The four lowest ²P° levels of Fe²³⁺, by Lehmann's method

Fe²³⁺ has three electrons around a clamped point nucleus of charge Z = 26. In the continuum, H = Σᵢ(pᵢ²/2 − 26/rᵢ) + Σᵢ<ⱼ 1/rᵢⱼ hartree. The sector ²P° has spin 1/2, L = 1 and odd parity, with multiplets at E₁ ≤ E₂ ≤ …. Enclose E₁, E₂, E₃ and E₄.

Bounds and ranges are rounded outwards (lower ends down, upper ends up), with c and η rounded up. Gaps and the last table's ranges come from the printed numbers.

For a large nuclear charge Z, first-order perturbation theory gives:
order as Z → ∞ | configuration | energy | at Z = 26
1 | 1s²2p | −(9/8)Z² + 1.0935Z | −732.07
2 | 1s²3p | −(19/18)Z² + 0.8381Z | −691.76
3 | 1s²4p | −(33/32)Z² + 0.7462Z | −677.72
4 | 1s²5p | −(51/50)Z² + 0.7031Z | −671.24
5 | 1s²6p | −(73/72)Z² + 0.6794Z | −667.72

Lehmann's method needs a proved count of the ²P° levels below some ρ. Bazley's inequality 1/r₁₂ ≥ P(P r₁₂ P)⁻¹P gives solvable Hamiltonians below H, where P projects on pairs from a set of hydrogenic and compact Slater-type orbitals. All omitted orbitals of each l are lowered to the first of them (marked ≥) and feel no repulsion, so the lowest state that uses one is infinitely degenerate, and caps every bound.
orbitals | states | cap (core + omitted orbitals) | E₁ ≥ | E₂ ≥ | E₃ ≥ | E₄ ≥ | E₅ ≥
no repulsion | – | – | −760.5 | −713.556 | −697.125 | −689.52 | −685.389
1s, 2p–6p | 130 | ¹S + ≥7p at −670.929 | −738.161 | −696.909 | −682.530 | −675.893 | −672.319
1s, 2p–6p + 2 compact | 240 | ¹S + ≥7p at −667.940 | −734.717 | −693.756 | −679.480 | −672.881 | −669.324
1s, 2p–7p + 5 compact | 656 | ¹S + ≥8p at −665.749 | −733.645 | −692.969 | −678.792 | −672.233 | −668.671
1s, 2p–7p + 25 compact | 7536 | ¹S + ≥8p at −665.403 | −732.851 | −692.377 | −678.267 | −671.764 | −668.250
1s, 2p–10p + 25 compact | 10479 | ¹S + ≥11p at −662.915 | −732.854 | −692.375 | −678.256 | −671.740 | −668.206

From above, 600 Gaussians exp(−Σ aᵢⱼ rᵢ·rⱼ) times one component of a vector u, with u linear in the rᵢ, projected on ²P°, give E₁ ≤ −732.59966, E₂ ≤ −692.10895, E₃ ≤ −677.9918 and E₄ ≤ −671.4704. E₁ and E₂ are at least 40 apart; E₂ and E₃ are at least 13 apart; E₃ and E₄ are at least 6.2 apart; E₄ and E₅ are at least 3.2 apart. So exactly four levels lie below ρ = −668.206.

If (H − x)(H − ρ)/(H + c) is negative on a j-dimensional trial space, with H + c > 0, at least j levels lie between x and ρ. For normalized Ritz vectors ψᵢ with values Uᵢ, the inverse is needed only on Rᵢ = (H − Uᵢ)ψᵢ, and only from above (Goerisch). Split H into kinetic and potential energy, T + V. In this sector H ≥ −732.851, so a dilation gives 0.77T + V ≥ −732.851/0.77. Hence H + c ≥ 0.23(T + 400) for c = 1044 ≥ 0.23 × 400 + 732.851/0.77. Heat kernels then give a matrix η ≥ ⟨Rᵢ,(T + 400)⁻¹Rⱼ⟩. As (ρ + c)/0.23 ≤ 1640, level i loses about 1640ηᵢᵢ/(ρ − Uᵢ) while that is well below the spacings. Otherwise a higher vector's loss can drag down the levels beneath it. The proved bounds solve the whole 4×4 problem, in ball arithmetic.
25 Gaussians (1.5 s):
  U₁ = −730.886, ‖R₁‖² = 114000, η₁₁ = 1.49, proved E₁ ≥ −905
  U₂ = −690.858, ‖R₂‖² = 111000, η₂₂ = 1.19, proved E₂ ≥ −792
  U₃ = −676.998, ‖R₃‖² = 108000, η₃₃ = 0.990, proved E₃ ≥ −766.2
  U₄ = −670.635, ‖R₄‖² = 106000, η₄₄ = 0.881, proved E₄ ≥ −749.8
80 Gaussians (5.0 s):
  U₁ = −732.577, ‖R₁‖² = 22000, η₁₁ = 0.0230, proved E₁ ≥ −733.160
  U₂ = −692.088, ‖R₂‖² = 22100, η₂₂ = 0.0212, proved E₂ ≥ −693.56
  U₃ = −677.967, ‖R₃‖² = 22100, η₃₃ = 0.0219, proved E₃ ≥ −683.80
  U₄ = −671.444, ‖R₄‖² = 22200, η₄₄ = 0.0233, proved E₄ ≥ −680.56
250 Gaussians (30 s):
  U₁ = −732.5993, ‖R₁‖² = 3490, loss ≈ 1640 × 4.45×10⁻⁴/64.4 = 0.011, proved E₁ ≥ −732.6107
  U₂ = −692.1086, ‖R₂‖² = 3330, loss ≈ 1640 × 3.97×10⁻⁴/23.9 = 0.027, proved E₂ ≥ −692.1358
  U₃ = −677.9915, ‖R₃‖² = 3380, loss ≈ 1640 × 3.72×10⁻⁴/9.79 = 0.062, proved E₃ ≥ −678.0537
  U₄ = −671.470, ‖R₄‖² = 3710, loss ≈ 1640 × 4.72×10⁻⁴/3.26 = 0.24, proved E₄ ≥ −671.706
600 Gaussians (150 s):
  U₁ = −732.59966, ‖R₁‖² = 750, loss ≈ 1640 × 6.66×10⁻⁵/64.4 = 0.0017, proved E₁ ≥ −732.60136
  U₂ = −692.10895, ‖R₂‖² = 843, loss ≈ 1640 × 8.30×10⁻⁵/23.9 = 0.0057, proved E₂ ≥ −692.11463
  U₃ = −677.9918, ‖R₃‖² = 854, loss ≈ 1640 × 7.96×10⁻⁵/9.79 = 0.013, proved E₃ ≥ −678.0052
  U₄ = −671.4704, ‖R₄‖² = 1240, loss ≈ 1640 × 9.92×10⁻⁵/3.26 = 0.050, proved E₄ ≥ −671.5201

Lower bounds with 600 Gaussians, and gaps relative to binding energies of about 72.7, 32.2, 18.1 and 11.6:
method | E₁ | E₂ | E₃ | E₄
comparison Hamiltonian | −732.851 (0.35%) | −692.375 (0.83%) | −678.256 (1.5%) | −671.740 (2.3%)
Lehmann without the weight 1/(H + c) | −1056 (445%) | −762.4 (218%) | −744.6 (368%) | −725.1 (462%)
one vector, ρ = the next comparison level | −732.60219 (0.0035%) | −692.11847 (0.030%) | −678.0125 (0.11%) | −671.5201 (0.43%)
one vector, ρ = the bound just proved for the level above | −732.60217 (0.0035%) | −692.11831 (0.029%) | −678.0118 (0.11%) | −671.5201 (0.43%)
all four vectors together | −732.60136 (0.0023%) | −692.11463 (0.018%) | −678.0052 (0.074%) | −671.5201 (0.43%)
For E₁, moving ρ from −692.375 to −668.206 by including the higher vectors narrows the gap by a factor of 1.5.

The ²P° continuum starts at the lowest ¹S level of Fe²⁴⁺, which a separate calculation puts in [−659.9074, −659.9073]. The best enclosures follow, with each binding energy also written as 288/ν². The last two columns are the trial states', and uncertified.
i | Eᵢ | Eᵢ − E₁ | binding | ν | ⟨Σrᵢ⟩ | repulsion
1 | [−732.60136, −732.59966] | 0 | [72.6922, 72.6941] | [1.990428, 1.990455] | 0.323 | 27.37
2 | [−692.11463, −692.10895] | [40.4850, 40.4925] | [32.2015, 32.2074] | [2.99032, 2.99060] | 0.634 | 21.10
3 | [−678.0052, −677.9918] | [54.594, 54.610] | [18.084, 18.098] | [3.9891, 3.9907] | 1.07 | 18.87
4 | [−671.5201, −671.4704] | [61.079, 61.131] | [11.563, 11.613] | [4.979, 4.991] | 1.63 | 17.82